Cutting a 16-site piece of the square lattice into fragments: lower bounds in the Hubbard model

The sites, with one orbital each, lie on a square grid:

 1   2   3
     4   5   6   7   8
         9  10  11  12
            13  14
            15  16

The 21 nearest-neighbour bonds are 1–2–3, 4–5–6–7–8, 9–10–11–12, 13–14, 15–16, 2–4, 3–5, 5–9, 6–10, 7–11, 8–12, 10–13, 11–14, 13–15 and 14–16. The Hamiltonian is H = −t Σ hᵢⱼ + U Σ nᵢ↑nᵢ↓, where hᵢⱼ = Σσ (c†ᵢσ cⱼσ + h.c.) hops along a bond. Here t = 1 and U = 4, so energies are in units of t.

We bound E₀, the lowest energy of this finite lattice model with 15 electrons, using interacting pieces of at most six sites.

Bounds are rounded outwards (lower ones down, upper ones up), unless marked “about”. Gaps and percentages come from the printed numbers.

From above, the best determinant found gives −9.794 and a matrix-product state of bond dimension 200 gives E₀ ≤ −11.340, with a hopping energy of −16.9. For a lower bound, put xᵢ = nᵢ − 1 and qᵢ = xᵢ²/2. Since Σxᵢ = −1, the on-site terms equal 4Σqᵢ − 2, and any multiple μ(Σxᵢ + 1) can be subtracted. If H is cut into pieces, E₀ is at least the sum of their lowest eigenvalues, each taken over all electron numbers N and spins S (Anderson's bound).

Start with the bonds. Each term is shared equally among those of the 21 pieces that contain it. Here μ = −2.4, which leaves a constant of 0.4. Like pieces share a row.

piece | how many | N, S | energy ≥
−h₁₂ + 4q₁ + (4/3)q₂ + 2.4x₁ + 0.8x₂ | 1 | 1, 1/2 | −1.2756
−h₂₃ + (4/3)q₂ + 2q₃ + 0.8x₂ + 1.2x₃ | 5 | 2, 0 | −1.3498
−h₃₅ + 2q₃ + q₅ + 1.2x₃ + 0.6x₅ | 5 | 2, 0 | −1.4267
−h₅₆ + q₅ + (4/3)q₆ + 0.6x₅ + 0.8x₆ | 5 | 2, 0 | −1.5055
−h₆₇ + (4/3)(q₆ + q₇) + 0.8(x₆ + x₇) | 2 | 2, 0 | −1.4416
−h₈,₁₂ + 2(q₈ + q₁₂) + 1.2(x₈ + x₁₂) | 2 | 2, 0 | −1.2361
−h₁₀,₁₁ + q₁₀ + q₁₁ + 0.6(x₁₀ + x₁₁) | 1 | 2, 0 | −1.5616

So E₀ ≥ 0.4 − 1.2756 − 5×1.3498 − 5×1.4267 − 5×1.5055 − 2×1.4416 − 2×1.2361 − 1.5616 = −29.2026. The pieces' ground states disagree: ⟨q₂⟩ is 0.158 in {2, 3} but 0.217 in {1, 2} (the symmetry-averaged trial state has 0.133). Moving a little of a term to the piece where it contributes the higher energy raises the sum.

The next table tunes the shares, then adds a free-electron piece that spans the whole graph (its minimum is −Σ|one-electron levels|), and then lets overlapping pieces trade terms Sᵢ·Sⱼ, xᵢxⱼ and longer hops that cancel in the sum. Each entry has its own tuned μ. A piece that lies inside a larger one is dropped. A linking piece is a bond that those rings miss, with its neighbours if that makes at most six.

pieces | how many | sites in each | equal | tuned | free piece | trades | gap/hopping energy | seconds
bonds | 21 | 2 | −29.21 | −28.89 | −18.25 | −18.25 | 41% | 2.3
stars (a site and its neighbours) | 15 | 3–5 | −17.23 | −15.16 | −14.95 | −14.66 | 20% | 5.6
connected triples | 40 | 3 | −20.45 | −19.44 | −16.58 | −16.33 | 30% | 13
squares with linking pieces | 7 | 4 | −15.71 | −14.85 | −14.63 | −14.51 | 19% | 1.4
connected sets of four | 73 | 4 | −19.70 | −14.34 | −14.32 | −13.93 | 15% | 160
fused squares (joined in pairs where they share a bond) with linking pieces | 6 | 4–6 | −14.90 | −13.31 | −13.31 | −13.17 | 11% | 17

For the fused squares with linking pieces, the three steps remove 45%, 0% and 4% of the equal shares' gap. Without the free piece, the tuned bonds do worse than simply dropping U, which gives about −20.69.

Here is a whole certificate on the fused squares with linking pieces, with the shares from the column “tuned” rounded. Here μ = −1.1, which leaves a constant of −0.9. One piece is left with no terms. A piece's slack is its mean in the trial state less its bound.

piece | copies | N, S | energy ≥ | slack
−h₁₂ − 0.4(h₂₃ + h₂₄) + 4q₁ + 3.7q₂ + 0.4(q₃ + q₄) + 1.1x₁ + x₂ + 0.1(x₃ + x₄) | 1 | 4, 1 | −1.091 | 0.106
−0.6(h₂₃ + h₂₄) − (h₃₅ + h₄₅) + 0.3q₂ + 3.6(q₃ + q₄) + 1.9q₅ + 0.1x₂ + x₃ + x₄ + 0.7x₅ | 1 | 3, 1/2 | −2.058 | 0.429
−(h₅₆ + h₅₉ + h₉,₁₀) − 0.5h₆₇ − 0.9h₆,₁₀ − 0.1(h₇,₁₁ + h₁₀,₁₁) + 2.1q₅ + 3.2q₆ + 0.8q₇ + 4q₉ + 1.6q₁₀ + 0.2q₁₁ + 0.4(x₅ + x₇) + 0.7x₆ + 1.1x₉ + 0.3x₁₀ + 0.1x₁₁ | 1 | 5, 1/2 | −2.839 | 0.637
−0.5h₆₇ − 0.1h₆,₁₀ − (h₇₈ + h₈,₁₂ + h₁₁,₁₂) − 0.9h₇,₁₁ − 0.2h₁₀,₁₁ + 0.8q₆ + 3.2q₇ + 4(q₈ + q₁₂) + 0.2q₁₀ + 1.8q₁₁ + 0.4(x₆ + x₁₁) + 0.7x₇ + 1.1(x₈ + x₁₂) + 0.1x₁₀ | 1 | 5, 1/2 | −2.684 | 0.394
−0.7h₁₀,₁₁ − (h₁₀,₁₃ + h₁₁,₁₄ + h₁₃,₁₄ + h₁₃,₁₅ + h₁₄,₁₆ + h₁₅,₁₆) + 2.2q₁₀ + 2q₁₁ + 4(q₁₃ + q₁₄ + q₁₅ + q₁₆) + 0.7x₁₀ + 0.6x₁₁ + 1.1(x₁₃ + x₁₄ + x₁₅ + x₁₆) | 1 | 6, 0 | −3.802 | 0.468

So E₀ ≥ −0.9 − 1.091 − 2.058 − 2.839 − 2.684 − 3.802 = −13.374. The slacks add up to 2.034, which is this certificate's gap, and 31% of that lies in the piece on {5, 6, 7, 9, 10, 11}. The best entry in the table of all the cuts gives −13.17 ≤ E₀ ≤ −11.340.